Lowest energy at 5/2 flux quanta per cell in an oblique lattice with plane group p1

A spinless charge in the infinite plane has H = (−i∇ − A)² + V, with

V = −0.05 C₁ − 0.1 C₂ + 0.05 C₃
C₁ = sin x
C₂ = sin y
C₃ = sin(x − y)

The coordinates are the phases bᵢ·r of the cell's reciprocal basis, so ∇² = ∂x² + 0.5∂x∂y + 1.5∂y², with energies in units of ħ²b₁²/2m. Reciprocal vectors G = (h, j) have integer entries, and |G|² = h² + 0.5hj + 1.5j². Lengths are in units of 1/b₁. The field B = curl A is uniform, and B times the cell's area is 2π × 5/2. Bound the bottom E₀ of the spectrum.

Bounds are rounded outwards (lower ones down, upper ones up) unless marked ≈, and the factors exp(−X/2) and √(1 − exp(−X)) below are rounded up. Percentages come from the printed numbers.

The cell's area is 4π²/√1.4375, so B ≈ 0.47705018, and without V the Landau levels are (2n + 1)B. Term by term V ≥ −(0.05×1 + 0.1×1 + 0.05×1) = −0.2, and subdividing the cell proves V ≥ v = −0.177. Hence E₀ ≥ B + v ≥ 0.3000. By the diamagnetic inequality, E₀ is also at least its value with no field, which plane waves put above −0.0053. To mix the two, let K = (−i∇ − A)² ≥ B and write H = 0.9K + (0.1K + V). The bracket is at least the bottom of −0.1∇² + V, which plane waves put above −0.0473. So E₀ ≥ 0.9B − 0.0473 ≥ 0.3820, better than either.

Let P project on the lowest Landau level. It turns a wave exp(iG·r) into exp(−X/2) times a unitary, with X = |G|²/2B. These are the waves of V and V²:

wave | G² | sum of coefficients' sizes ≤ | X | exp(−X/2) ≤
C₁ | 1 | 1 | 1.048 | 0.593
C₂ | 1.5 | 1 | 1.572 | 0.456
C₃ | 2 | 1 | 2.096 | 0.351
C₄ = cos x | 1 | 1 | 1.048 | 0.593
C₅ = cos y | 1.5 | 1 | 1.572 | 0.456
C₆ = cos(x − y) | 2 | 1 | 2.096 | 0.351
C₇ = cos(x + y) | 3 | 1 | 3.144 | 0.208
C₈ = cos 2x | 4 | 1 | 4.192 | 0.123
C₉ = cos(2x − y) | 4.5 | 1 | 4.72 | 0.095
C₁₀ = cos(x − 2y) | 6 | 1 | 6.29 | 0.044
C₁₁ = cos 2y | 6 | 1 | 6.29 | 0.044
C₁₂ = cos(2x − 2y) | 8 | 1 | 8.38 | 0.016

So ‖PVP‖ ≤ 0.05×0.593 + 0.1×0.456 + 0.05×0.351 = 0.0928. Each wave leaks out of the level with amplitude √(1 − exp(−X)), so the squared coupling to higher levels is at most (0.05×0.806 + 0.1×0.891 + 0.05×0.937)² ≤ 0.0311. It's also at most ‖PV²P‖, and
V² = 0.0075 + 0.005 C₄ − 0.0025 C₅ + 0.005 C₆ − 0.005 C₇ − 0.00125 C₈ + 0.0025 C₉ − 0.005 C₁₀ − 0.005 C₁₁ − 0.00125 C₁₂
makes that at most 0.0075 + 0.005×0.593 + 0.0025×0.456 + 0.005×0.351 + 0.005×0.208 + 0.00125×0.123 + 0.0025×0.095 + 0.005×0.044 + 0.005×0.044 + 0.00125×0.016 ≤ 0.0153. The two blocks of H are at least B − 0.0928 ≥ 0.38425 and 3B + v ≥ 1.25415. The 2×2 matrix with that diagonal and squared coupling 0.0153 gives E₀ ≥ 0.3670, which is no improvement. From above, the level's Gaussian state damps each wave by exp(−X). Centred at (1/3, 1/2)π, where C₁ ≈ 0.866, C₂ ≈ 1.000 and C₃ ≈ −0.500, it gives E₀ ≤ 0.4381.

The unitaries for (1, 0) and (0, 1) commute up to exp(±2πi × 2/5), so they reduce to 5×5 clock and shift matrices, times phases exp(iθ₁) and exp(iθ₂). Now let P keep N levels. At each θ, Ritz's method gives an upper bound. Any E < (2N + 1)B + v is a lower one if no eigenvalue falls below it on subtracting [PV²P − (PVP)²]/[(2N + 1)B + v − E] (Schur). The best state's energy is stationary in θ, so a grid of half-spacing δ misses it by at most ½Σ|V(G)|(|h| + |j|)²δ² ≈ 0.175δ², an allowance that the lower bounds include.

N | (2N + 1)B + v | E₀ ≥ | E₀ ≤ | width/(B − E₀) | allowance for θ | time
1 | 1.25 | 0.4177 | 0.4243 | 12% | 2.4×10⁻⁵ | 0.4 s
2 | 2.21 | 0.4205 | 0.4230 | 4.5% | 2.4×10⁻⁵ | 0.4 s
4 | 4.12 | 0.42106 | 0.42129 | 0.41% | 2.6×10⁻⁶ | 0.8 s
8 | 7.93 | 0.4210827 | 0.4210863 | 0.0064% | 2.6×10⁻⁶ | 1.4 s
20 | 19.38 | 0.4210828 | 0.4210855 | 0.0048% | 2.6×10⁻⁶ | 7.4 s

So 0.4210828 ≤ E₀ ≤ 0.4210855, and the lattice lowers the energy by between 0.0559646 and 0.0559674. The lowest level's upper bound alone finds 94% of the proved 0.0559646. At other fields:

flux quanta | B | E₀ | B − E₀
0 | 0 | [−0.0053, −0.0052] | [0.0052, 0.0053]
2 | 0.38164 | [0.3325, 0.3328] | [0.0488, 0.0492]
5/2 | 0.47705018 | [0.4210828, 0.4210855] | [0.0559646, 0.0559674]
6 | 1.14492 | [1.0462, 1.0465] | [0.0984, 0.0988]